The one-dimensional soft-Coulomb model of [Li–H–He]²⁺

Four electrons on a continuous line repel by w(r) = 1/√(r² + 1), in atomic units. Fixed nuclei of charges 3, 1 and 2 at x = −1.5, 0 and 1.5 attract each with v(x) = −3/√((x + 1.5)² + 1) − 1/√(x² + 1) − 2/√((x − 1.5)² + 1). E is the lowest singlet, and E′ the lowest triplet. Nuclear repulsion is not included.

Bounds, including those on v, orbital energies and Onsager's cost, are rounded outwards (lower ones down, upper ones up). Gaps and the percentage recovered come from the printed numbers.

Cutting the line at ±10 with Neumann conditions can only lower E, and v ≥ −0.624 outside. With one, two, three or four electrons out there, their repulsion dropped and the rest bounded as below, the energy is at least −8.911 − 0.624 = −9.535, −6.765 − 2 × 0.624 = −8.013, −3.733 − 3 × 0.624 = −5.605 or −4 × 0.624 = −2.496. So a lower bound for |x| < 10 holds on the whole line, up to −9.535.

At the nuclei, v(−1.5) = −3 − 1/√3.25 − 2/√10 = −4.187, v(0) = −3/√3.25 − 1 − 2/√3.25 = −3.774 and v(1.5) = −3/√10 − 1/√3.25 − 2 = −3.503. Inside the cuts, orbitals 1 to 4 have energies of at least −3.733, −3.141, −2.480, −1.876. Dropping w gives E ≥ −2 × 3.733 − 2 × 3.141 = −13.748.

Onsager: w is positive definite, so the four electrons with countercharges 1.5, 1 and 1.2 at −1.5, 0 and 1.5 have energy ≥ 0, self-terms included. In place of their repulsion, v becomes −1.5/√((x + 1.5)² + 1) − 0.8/√((x − 1.5)² + 1), at a cost of ½(4 + 1.5² + 1² + 1.2²)w(0) + 2.7w(1.5) + 1.8w(3) ≤ 6.412. The new levels inside the cuts give E ≥ −2 × 1.364 − 2 × 0.971 − 6.412 = −11.082, recovering 82% of w's effect (about 3.27).

A preliminary trial state gives E ≤ −10.47. Bazley's inequality w ≥ P[P(w + c)⁻¹P]⁻¹P − c holds for any projection P and shift c > 0. If P keeps the orbital products with energy under the cutoff −10.47 + 6c, all others stay at or above −10.47, and a finite matrix gives the bound. Projected singly, the pairs in the orbitals (1,1,2,2), even or odd under exchange, would trade means for harmonic means:
pair | number | ⟨w⟩ | 1/⟨1/(w + 0.1)⟩ − 0.1
(1,1) even | 1 | 0.739 | 0.677
(1,2) odd | 3 | 0.580 − 0.113 ≈ 0.467 | 0.428
(1,2) even | 1 | 0.580 + 0.113 ≈ 0.693 | 0.615
(2,2) even | 1 | 0.615 | 0.508
First order is about −13.748 + 0.739 + 3 × 0.467 + 0.693 + 0.615 ≈ −10.300. The cutoff −9.87 keeps 66 singlets and gives −10.487. The best trial state's main configurations in the first eight orbitals have these uncertified weights.
orbitals | energy | in that matrix's lowest state | in the best trial state
(1,1,2,2) | −2 × 3.733 − 2 × 3.141 = −13.748 | 0.8572 | 0.8536
(1,1,2,4) | −2 × 3.733 − 3.141 − 1.876 = −12.483 | 0.0558 | 0.0578
(1,2,2,3) | −3.733 − 2 × 3.141 − 2.480 = −12.495 | 0.0512 | 0.0514
(1,1,2,3) | −2 × 3.733 − 3.141 − 2.480 = −13.087 | 0.0280 | 0.0281
(1,1,3,3) | −2 × 3.733 − 2 × 2.480 = −12.426 | 0.0040 | 0.0043
(1,2,2,4) | −3.733 − 2 × 3.141 − 1.876 = −11.891 | 0.0010 | 0.0011
(1,2,3,3) | −3.733 − 3.141 − 2 × 2.480 = −11.834 | 0.0008 | 0.0009
all others | – | 0.0020 | 0.0028

Rayleigh–Ritz with walls at ±10 gives upper bounds, and gaps are relative to w's effect, 3.27.
c | cutoff | Neumann states | lower | upper | gap | time
0.1 | −9.87 | 66 | −10.487 | −10.472 | 0.46% | 0.096 s
0.3 | −8.67 | 189 | −10.4790 | −10.4740 | 0.15% | 0.16 s
0.7 | −6.27 | 950 | −10.4756 | −10.4745 | 0.034% | 0.86 s
So −10.4756 ≤ E ≤ −10.4745. The trial state has ⟨Σw⟩ ≈ 3.10 and largest natural occupations 1.995, 1.982, 0.018, 0.004, with 1.723, 0.955 and 1.322 electrons nearest to x = −1.5, 0 and 1.5.

The same method encloses the other state.
state | bound without w (inside the cuts) | main orbitals and weight | lower | upper | minus E
lowest triplet | −13.087 | (1,1,2,3), 85% | −10.0057 | −10.0045 | [0.4688, 0.4711]

Moving the three nuclei gives:
spacings | nuclear repulsion | that plus E | E′ − E
0.5, 0.5 | 5w(0.5) + 6w(1) = 8.7148 | [−3.5861, −3.5840] | [0.5448, 0.5509]
1, 1 | 5w(1) + 6w(2) = 6.2188 | [−5.1861, −5.1846] | [0.5410, 0.5456]
1.5, 1.5 | 5w(1.5) + 6w(3) = 4.67087 | [−5.8048, −5.8036] | [0.4688, 0.4711]
2, 2 | 5w(2) + 6w(4) = 3.6913 | [−6.0029, −6.0011] | [0.3503, 0.3572]
3, 3 | 5w(3) + 6w(6) = 2.5675 | [−6.0490, −6.0446] | [0.1585, 0.1673]
The total falls at each step outwards.